Local energies of the spin-(1, 3/2) Ising chain with a field along x

Each cell n ∈ ℤ has spins aₙ and bₙ of lengths 1 and 3/2 (ħ = 1), and

H = Σₙ [−aᶻₙbᶻₙ − bᶻₙaᶻₙ₊₁ − aˣₙ − bˣₙ].

Bound the ground-state energy per cell, e, by Barta's inequality with Jastrow functions.

Bounds are rounded outwards (lower ones down, upper ones and ⟨H⟩ up), but a fraction's decimal after ≈ is rounded to the nearest. Gaps come from the printed bounds.

No off-diagonal element in the z basis is positive. The ground state is then nonnegative, so for any ψ > 0, e is an average of the local energy Hψ/ψ per cell over configurations, and at least its minimum. For spins of length s and z component m, put ψ = φ Π √binomial(2s, s + m). A step from m to m ± 1 then contributes s ∓ m in place of a square root. A pattern lists the sites in the order a₁, b₁, a₂, … and repeats. In patterns, +, 0 and − are m = 1, 0 and −1. Single and double arrows are m = ±½ and ±3/2.

For φ = 1 the local energy is −5.5 on +⇑, −3.5 on +↑, −1.5 on +↓, 0.5 on +⇓ and −2.5 on 0⇑, and a search of all patterns finds nothing lower than −5.5.

For φ = Πₙ u^((aᶻₙ)²) v^((bᶻₙ)²), lowering aᶻₙ multiplies φ by u^(−2aᶻₙ + 1); lowering bᶻₙ, by v^(−2bᶻₙ + 1) (with the values before the move).

pattern | local energy | at u = 2, v = 3/2
+⇑ | −3 − u⁻¹ − 1.5v⁻² | −4.1667
+↑ | −2 − u⁻¹ − 0.5v² | −3.6250
+↓ | −u⁻¹ − 0.5v² | −1.6250
+⇓ | 3 − u⁻¹ − 1.5v⁻² | 1.8333
0↑ | −1 − 0.5v² − u | −4.1250

Each piece of the local energy depends on at most two consecutive spins, so a configuration is a path through overlapping words, and the lowest is a cycle. The table shows a few, including the lowest from a search of them all, the pattern +⇑, so e ≥ −25/6 ≈ −4.1667.

For φ = Πₙ u^((aᶻₙ)²) v^(2 (aᶻₙbᶻₙ + bᶻₙaᶻₙ₊₁)) w^((bᶻₙ)²), lowering aᶻₙ multiplies φ by u^(−2aᶻₙ + 1) v^(−2bᶻₙ₋₁ − 2bᶻₙ); lowering bᶻₙ, by v^(−2aᶻₙ − 2aᶻₙ₊₁) w^(−2bᶻₙ + 1).

pattern | local energy | at u = 8/5, v = 6/5, w = 9/7
+⇑ | −3 − u⁻¹v⁻⁶ − 1.5v⁻⁴w⁻² | −3.64691
+↑ | −1 − u⁻¹v⁻² − v⁻⁴ − 0.5v⁴w² | −3.6302
+↓ | 1 − u⁻¹v² − 0.5v⁻⁴w² − v⁴ | −2.3722
+⇓ | 3 − u⁻¹v⁶ − 1.5v⁴w⁻² | −0.7478
0⇑ | −1.5w⁻² − 0.5(uv⁻⁶ + uv⁶) | −3.5641

With words of three spins, the search finds no cycle below the pattern +⇑, so e ≥ −3.6470.

A matrix-product state of bond dimension 8 gives e ≤ −3.5410. Each row below optimizes one factor for every product of z components of its type and of even degree. Distances count places in the order above. The factors printed above were simplified, so a row of the same type can do better. A gap is the distance to −3.5410 as a fraction of |e| ≈ 3.5410.

products | factors | e ≥ | gap | some lowest patterns | ⟨H⟩ in ψ | time
one site | 2 | −4.118 | 16% | +⇑, 0↑, 0↓ | −1.908 | 0.01 s
pairs, distance ≤ 1 | 4 | −3.636 | 2.7% | +⇑, +↑, 0⇑ | −3.159 | 0.02 s
pairs, distance ≤ 2 | 6 | −3.614 | 2.1% | +⇑, −⇓, +⇑+↑ | −3.302 | 0.03 s
pairs, distance ≤ 3 | 8 | −3.610 | 1.9% | +⇑, −⇓, +⇑+↑ | not computed | 0.1 s
degree ≤ 4, distance ≤ 1 | 8 | −3.591 | 1.4% | +⇑, +↑, +↓ | −3.298 | 0.04 s
degree ≤ 4, distance ≤ 2 | 20 | −3.555 | 0.40% | +⇑, +↑, 0↑ | −3.436 | 0.4 s

So local energies and that state give −3.555 ≤ e ≤ −3.5410. The lower bound comes from the optimized factors of the row “degree ≤ 4, distance ≤ 2”, by a separate certificate that is not printed. For comparison, locally translation-invariant density matrices on four spins give e ≥ −3.5426 (0.3 s), a gap of 0.0016, which is 8.8 times narrower than the 0.0140 of local energies. Altogether, with those density matrices, −3.5426 ≤ e ≤ −3.5410.